The one-dimensional soft-Coulomb model of He–H–H

Four electrons on a continuous line repel by w(r) = 1/√(r² + 2.25), in atomic units. Fixed nuclei of charges 2, 1 and 1 at x = −2.5, 0.5 and 2.5 attract each with v(x) = −2/√((x + 2.5)² + 2.25) − 1/√((x − 0.5)² + 2.25) − 1/√((x − 2.5)² + 2.25). E is the lowest singlet, and E′ the lowest triplet. Nuclear repulsion is not included.

Bounds, including those on v and orbital energies, are rounded outwards (lower ones down, upper ones up). Gaps come from the printed numbers.

Cutting the line at ±21 with Neumann conditions can only lower E, and v ≥ −0.197 outside. With one, two, three or four electrons out there, their repulsion dropped and the rest bounded as below, the energy is at least −3.552 − 0.197 = −3.749, −2.817 − 2 × 0.197 = −3.211, −1.626 − 3 × 0.197 = −2.217 or −4 × 0.197 = −0.788. So a lower bound for |x| < 21 holds on the whole line, up to −3.749.

At the nuclei, v(−2.5) = −4/3 − 1/√11.25 − 1/√27.25 = −1.823, v(0.5) = −2/√11.25 − 2/3 − 1/√6.25 = −1.663 and v(2.5) = −2/√27.25 − 1/√6.25 − 2/3 = −1.450. Inside the cuts, orbitals 1 to 5 have energies of at least −1.626, −1.390, −1.094, −0.841, −0.641. Dropping w gives E ≥ −2 × 1.626 − 2 × 1.390 = −6.032.

A preliminary trial state gives E ≤ −3.93. Bazley's inequality w ≥ P[P(w + c)⁻¹P]⁻¹P − c holds for any projection P and shift c > 0. If P keeps the orbital products with energy under the cutoff −3.93 + 6c, all others stay at or above −3.93, and a finite matrix gives the bound. Projected singly, the pairs in the orbitals (1,1,2,2), even or odd under exchange, would trade means for harmonic means:
pair | number | ⟨w⟩ | 1/⟨1/(w + 0.02)⟩ − 0.02
(1,1) even | 1 | 0.481 | 0.432
(1,2) odd | 3 | 0.391 − 0.084 ≈ 0.307 | 0.277
(1,2) even | 1 | 0.391 + 0.084 ≈ 0.475 | 0.419
(2,2) even | 1 | 0.403 | 0.322
First order is about −6.032 + 0.481 + 3 × 0.307 + 0.475 + 0.403 ≈ −3.752. The cutoff −3.81 keeps 241 singlets and gives −3.936. The best trial state's main configurations in the first eight orbitals have these uncertified weights.
orbitals | energy | in that matrix's lowest state | in the best trial state
(1,1,2,2) | −2 × 1.626 − 2 × 1.390 = −6.032 | 0.6745 | 0.6719
(1,1,2,4) | −2 × 1.626 − 1.390 − 0.841 = −5.483 | 0.1320 | 0.1334
(1,2,2,3) | −1.626 − 2 × 1.390 − 1.094 = −5.500 | 0.1064 | 0.1057
(1,1,2,3) | −2 × 1.626 − 1.390 − 1.094 = −5.736 | 0.0506 | 0.0506
(1,1,3,3) | −2 × 1.626 − 2 × 1.094 = −5.440 | 0.0071 | 0.0073
(1,2,3,4) | −1.626 − 1.390 − 1.094 − 0.841 = −4.951 | 0.0053 | 0.0053
(1,2,2,5) | −1.626 − 2 × 1.390 − 0.641 = −5.047 | 0.0045 | 0.0047
all others | – | 0.0196 | 0.0211

Rayleigh–Ritz with walls at ±21 gives upper bounds, and gaps are relative to w's effect, 2.10.
c | cutoff | Neumann states | lower | upper | gap | time
0.02 | −3.81 | 241 | −3.9355 | −3.9315 | 0.19% | 0.22 s
0.1 | −3.33 | 600 | −3.9336 | −3.9318 | 0.086% | 0.51 s
0.2 | −2.73 | 1557 | −3.93272 | −3.93200 | 0.034% | 2.4 s
So −3.93272 ≤ E ≤ −3.93200. Removing electrons in turn (the least spin is lowest, by Lieb–Mattis) leaves [He–H–H]⁺ in [−3.55074, −3.55031], costing 0.38126 to 0.38241, then [He–H–H]²⁺ in [−2.81645, −2.81643], costing 0.73386 to 0.73431, then [He–H–H]³⁺ in [−1.62533, −1.62532], costing 1.19110 to 1.19113.

The same method encloses the other state.
state | bound without w (inside the cuts) | main orbitals and weight | lower | upper | minus E
lowest triplet | −5.736 | (1,1,2,3), 61% | −3.7761 | −3.7748 | [0.15590, 0.15792]

Moving the three nuclei gives:
spacings | nuclear repulsion | that plus E | E′ − E
2, 1 | w(1) + 2w(2) + 2w(3) = 1.9510 | [−2.3901, −2.3878] | [0.1518, 0.1670]
2.5, 1.5 | w(1.5) + 2w(2.5) + 2w(4) = 1.6256 | [−2.5038, −2.5018] | [0.1646, 0.1702]
3, 2 | w(2) + 2w(3) + 2w(5) = 1.379415 | [−2.55331, −2.55258] | [0.15590, 0.15792]
3.5, 2.5 | w(2.5) + 2w(3.5) + 2w(6) = 1.1916 | [−2.5691, −2.5664] | [0.1286, 0.1346]
4.5, 3.5 | w(3.5) + 2w(4.5) + 2w(8) = 0.9300 | [−2.5534, −2.5505] | [0.0655, 0.0717]
So along this path the total has a local minimum between (3, 2) and (4.5, 3.5).